The monomer–dimer gas on a three-dimensional net with coordination 3, 4 and 5

The infinite net has sites A, B and C in each cell (r₁,r₂,r₃). The bonds are A–A(1,0,0), A–B(0,−1,0), A–C, A–C(0,0,−1), B–C, B–C(0,0,−1) and their translates, where a bare letter means cell 0. Dimers cover bonds, no two sharing a site, with activity z = 1/4. Bound the pressure p = lim (ln Z)/N per site.

Bounds are rounded outwards (lower ones down, upper ones up). Gaps and percentages come from the printed numbers.

By Heilmann–Lieb the matching polynomial's roots are real, with squares x ≤ 4(5 − 1) = 16. So p is the mean of g(x) = ½ ln(1 + (1/4)x), whose derivatives alternate in sign. By Godsil, ⟨xᵏ⟩ counts closed walks of length 2k on the tree of self-avoiding paths.

From A, the paths of 1, 2, … steps number 5, 16, 46, 140, 436, and the closed walks of 2, 4, … steps 5, 5² + 2×4 + 2 + 2×3 = 41, 5³ + 2×5×16 + 2×4² + 2² + 2×3² + 46 = 385, then 3865 and 40433.
From B, the paths of 1, 2, … steps number 3, 10, 34, 104, 312, and the closed walks of 2, 4, … steps 3, 3² + 4 + 2×3 = 19, 3³ + 2×3×10 + 4² + 2×3² + 34 = 155, then 1435 and 14291.
From C, the paths of 1, 2, … steps number 4, 12, 40, 120, 364, and the closed walks of 2, 4, … steps 4, 4² + 2×4 + 2×2 = 28, 4³ + 2×4×12 + 2×4² + 2×2² + 40 = 240, then 2284 and 23128.
With one ring of 4 bonds per cell, the mean first departs from that on the tree of all non-reversing paths at k = 4: 7592/3 − 8×1/3 = 2528.

For k = 0, 1, …, the moments mₖ = ⟨xᵏ⟩ begin 1, 4, 88/3, 260, 2528, 77852/3, 828112/3, 9032924/3. The means of (16 − x)xᵏ begin 12, 104/3, 628/3, 1632, 43492/3, 417520/3.

A Gauss, Radau or Lobatto rule replaces the spectrum by a few weighted nodes with the same moments up to order K, fixing none, one or both ends of x's range as nodes. The others are the roots of a polynomial that is orthogonal under the weight which vanishes at those ends. The rule integrates a Hermite interpolant of g, whose remainder has one sign, so rules with a node at 0 give lower bounds and the others upper bounds.
K = 1: Lobatto gives (3/4) g(0) + (1/4) g(16), so p ≥ 0.201.
   Gauss gives g(4), so p ≤ 0.347.
K = 2: Radau gives (5/11) g(0) + (6/11) g(22/3), so p ≥ 0.284.
   Radau gives (54/59) g(26/9) + (5/59) g(16) ≈ 0.249 + 0.068, so p ≤ 0.317.
K = 3: Lobatto gives (737/1884) g(0) + 0.5763 g(157/26) + (101/3108) g(16) ≈ 0 + 0.26514 + 0.02615, so p ≥ 0.2912.
   Gauss, from the roots of 30x² − 321x + 404, gives 0.6734 g(1.457) + 0.3266 g(9.243) ≈ 0.1046 + 0.1955, so p ≤ 0.3001.
K = 4: Radau, from the roots of 101x² − 1398x + 3687, gives 0.2869 g(0) + 0.4951 g(3.546) + 0.21799 g(10.296) ≈ 0 + 0.1571 + 0.1388, so p ≥ 0.2959.
   Radau, from the roots of 737x² − 6934x + 7175, gives 0.61377 g(1.184) + 0.37377 g(8.225) + 0.012457 g(16) ≈ 0.0796 + 0.2088 + 0.0100, so p ≤ 0.2984.
K = 5: Lobatto, from the roots of 1435x² − 18106x + 41777, gives 0.2604 g(0) + 0.476365 g(3.03962) + 0.258499 g(9.57780) + 0.004761 g(16) ≈ 0 + 0.134635 + 0.157961 + 0.003831, so p ≥ 0.29642.
   Gauss, from the roots of 3173x³ − 54054x² + 224271x − 136480, gives 0.48294 g(0.73222) + 0.360933 g(5.37560) + 0.156130 g(10.9278) ≈ 0.040591 + 0.153724 + 0.102806, so p ≤ 0.29713.
K = 6: Radau, from the roots of 17060x³ − 345553x² + 1966074x − 2738851, gives 0.2100 g(0) + 0.4044 g(2.068) + 0.2690 g(6.844) + 0.11661 g(11.343) ≈ 0 + 0.08426 + 0.13414 + 0.07838, so p ≥ 0.29678.
   Radau, from the roots of 326330x³ − 5158439x² + 19294528x − 10134525, gives 0.4472 g(0.6258) + 0.36245 g(4.7632) + 0.188561 g(10.4184) + 0.001828 g(16) ≈ 0.03250 + 0.14213 + 0.12089 + 0.00147, so p ≤ 0.29699.

Gaps are relative to the last row's midpoint, p ≈ 0.297, and some odd K are skipped.
K | p ≥ | p ≤ | gap/p
6 | 0.29678 | 0.29699 | 0.071%
7 | 0.296819 | 0.296882 | 0.021%
8 | 0.296850 | 0.296870 | 0.0067%
10 | 0.2968572 | 0.2968591 | 0.00064%
12 | 0.29685787 | 0.29685806 | 6.4×10⁻⁵%
These rules and 15 exact moments took 4 s. The Mayer series begins 1/2 − 11/24 + 65/96 − 79/64 ≈ −0.5156, with growing terms from the second on. At K = 8, knowing only x ≤ 32 gives p ≤ 0.296876, and having no ceiling p ≤ 0.296882, which multiply the gap by 1.3 and 1.6.

The covered share of the sites is ρ = ⟨zx/(1 + zx)⟩. Its derivatives in x alternate too, and the rules without the top node are Padé approximants. These are the first few.
ρ ≤ 4z/(1 + 4z) = 0.5000
ρ ≥ 12z/(3 + 22z) ≥ 0.3529
ρ ≤ (120z + 404z²)/(30 + 321z + 404z²) ≤ 0.4078
ρ ≥ (1212z + 7888z²)/(303 + 4194z + 11061z²) ≥ 0.3896
ρ ≤ (38076z + 369424z² + 409440z³)/(9519 + 162162z + 672813z² + 409440z³) ≤ 0.3960
K = 12 gives 0.3943476 ≤ ρ ≤ 0.3943501. The Bethe approximation, which ignores rings, gives p ≈ 0.296804, and that lies 0.018% of p below the lower bound.